Cutting a 16-site piece of the square lattice into fragments: lower bounds in the extended Hubbard model

The sites, with one orbital each, lie on a square grid:

 1   2   3   4   5   6
 7   8   9      10  11
        12  13  14
            15  16

The 20 nearest-neighbour bonds are 1–2–3–4–5–6, 7–8–9, 10–11, 12–13–14, 15–16, 1–7, 2–8, 3–9, 5–10, 6–11, 9–12, 10–14, 13–15 and 14–16. The Hamiltonian is H = −t Σ hᵢⱼ + U Σ nᵢ↑nᵢ↓ + V Σ (nᵢ − 1)(nⱼ − 1), where hᵢⱼ = Σσ (c†ᵢσ cⱼσ + h.c.) hops along a bond. Here t = 1, U = 2 and V = 1 on the bonds, so energies are in units of t.

We bound E₀, the lowest energy of this finite lattice model with 16 electrons, using interacting pieces of at most six sites.

Bounds are rounded outwards (lower ones down, upper ones up, after a tiny safety margin that can shift even round values). Gaps and percentages come from the printed numbers.

From above, the best determinant found gives −16.875 and a matrix-product state of bond dimension 200 gives E₀ ≤ −17.445, with a hopping energy of −20.0. For a lower bound, put xᵢ = nᵢ − 1 and qᵢ = xᵢ²/2. Since Σxᵢ = 0, the on-site terms equal 2Σqᵢ. If H is cut into pieces, E₀ is at least the sum of their lowest eigenvalues, each taken over all electron numbers N and spins S (Anderson's bound).

Start with the stars (a site and its neighbours). Each term is shared equally among those of the 16 pieces that contain it. Like pieces share a row.

piece | how many | N, S | energy ≥
−(1/2)(h₁₂ + h₂₃ + h₂₈) + (2/3)q₁ + (1/2)(q₂ + q₃ + q₈) + (1/2)(x₁x₂ + x₂x₃ + x₂x₈) | 6 | 4, 1 | −1.6446
−(1/2)(h₁₂ + h₁₇) + (2/3)(q₁ + q₇) + (1/2)q₂ + (1/2)(x₁x₂ + x₁x₇) | 6 | 3, 1/2 | −1.2981
−(1/2)(h₃₄ + h₄₅) + (1/2)(q₃ + q₅) + (2/3)q₄ + (1/2)(x₃x₄ + x₄x₅) | 2 | 3, 1/2 | −1.3239
−(1/2)(h₄₅ + h₅₆ + h₅,₁₀) + (2/3)(q₄ + q₆) + (1/2)(q₅ + q₁₀) + (1/2)(x₄x₅ + x₅x₆ + x₅x₁₀) | 2 | 4, 1 | −1.6246

So E₀ ≥ −6×1.6446 − 6×1.2981 − 2×1.3239 − 2×1.6246 = −23.5532. The pieces' ground states disagree: ⟨h₁₂⟩ is 1.09 in {1, 2, 3, 8} but 1.45 in {1, 2, 7} (the symmetry-averaged trial state has 1.21), and ⟨q₄⟩ is 0.111 in {2, 3, 4, 9} but 0.249 in {3, 4, 5} (the trial state has 0.249). Moving a little of a term to the piece where it contributes the higher energy raises the sum.

The next table tunes the shares, then adds a free-electron piece that spans the whole graph (its minimum is −Σ|one-electron levels|), and then lets overlapping pieces trade terms Sᵢ·Sⱼ, xᵢxⱼ and longer hops that cancel in the sum. A piece that lies inside a larger one is dropped. A linking piece is a bond that those rings miss, with its neighbours if that makes at most six.

pieces | how many | sites in each | equal | tuned | free piece | trades | gap/hopping energy | seconds
bonds | 20 | 2 | −42.07 | −42.06 | −24.63 | −24.63 | 36% | 0.8
stars | 16 | 3–4 | −23.56 | −22.02 | −20.50 | −20.33 | 14% | 1.3
connected triples | 32 | 3 | −27.37 | −26.00 | −21.71 | −21.66 | 21% | 2.2
squares with linking pieces | 9 | 4–6 | −22.76 | −19.92 | −19.80 | −19.22 | 8.9% | 5.7
connected sets of four | 47 | 4 | −27.34 | −19.98 | −19.90 | −19.41 | 9.8% | 10
fused squares (joined in pairs where they share a bond) with linking pieces | 8 | 4–6 | −21.88 | −19.43 | −19.39 | −18.80 | 6.8% | 7.4
bonds with all their neighbours | 11 | 5–6 | −23.37 | −19.19 | −19.10 | −18.54 | 5.5% | 32

For the bonds with all their neighbours, the three steps remove 71%, 2% and 9% of the equal shares' gap.

Here is a whole certificate on the bonds with all their neighbours, with the shares from the column “free piece” rounded. Five pieces are left with no terms. Copies are images under the twofold symmetry of H. A piece's slack is its mean in the symmetry-averaged trial state less its bound.

piece | copies | N, S | energy ≥ | slack
−0.95(h₁₂ + h₁₇ + h₇₈) − 0.25(h₂₃ + h₈₉) − 0.85h₂₈ − 0.15h₃₉ + 2(q₁ + q₇) + 1.65(q₂ + q₈) + 0.1(q₃ + q₉) + x₁x₂ + x₁x₇ + x₂x₈ + x₇x₈ + 0.55(x₂x₃ + x₈x₉) − 0.55x₃x₉ | 1 | 4, 0 or 8, 0 | −3.809 | 0.206
−0.5h₂₃ − 0.7h₃₄ − 0.3h₃₉ − 0.25h₄₅ + 0.35q₂ + 1.4q₃ + 1.45q₄ + 0.6q₅ + 0.45q₉ + 0.45x₂x₃ + x₃x₄ + 0.75x₃x₉ + 0.6x₄x₅ | 2 | 5, 1/2 | −1.831 | 0.339
0.05(q₃ + q₉) + 0.05x₃x₉ | 1 | 2, 0 or 2, 1 | −0.001 | 0.015
−0.4(h₄₅ + h₁₀,₁₄) − 0.85h₅₆ − 0.8h₅,₁₀ − 0.95h₆,₁₁ − 0.9h₁₀,₁₁ + 0.55q₄ + 1.4q₅ + 2(q₆ + q₁₁) + 1.35q₁₀ + 0.65q₁₄ + 0.4x₄x₅ + x₅x₆ + x₅x₁₀ + x₆x₁₁ + x₁₀x₁₁ + 0.5x₁₀x₁₄ | 2 | 6, 0 | −3.926 | 0.273
−0.05(h₁₂ + h₁₇ + h₆,₁₁ + h₇₈ + h₁₅,₁₆) − 0.25(h₂₃ + h₃₉ + h₈₉) − 0.15(h₂₈ + h₅₆ + h₁₃,₁₅) − 0.3(h₃₄ + h₉,₁₂) − 0.35(h₄₅ + h₁₂,₁₃) − 0.2(h₅,₁₀ + h₁₀,₁₄ + h₁₃,₁₄) − 0.1(h₁₀,₁₁ + h₁₄,₁₆) | 1 | free | −3.862 | 0.296

So E₀ ≥ −3.809 − 2×1.831 − 0.001 − 2×3.926 − 3.862 = −19.186. The slacks of all copies add up to 1.741, which is this certificate's gap, and 39% of that lies in the piece on {2, 3, 4, 5, 9} and its image. The best entry in the table of all the cuts gives −18.54 ≤ E₀ ≤ −17.445.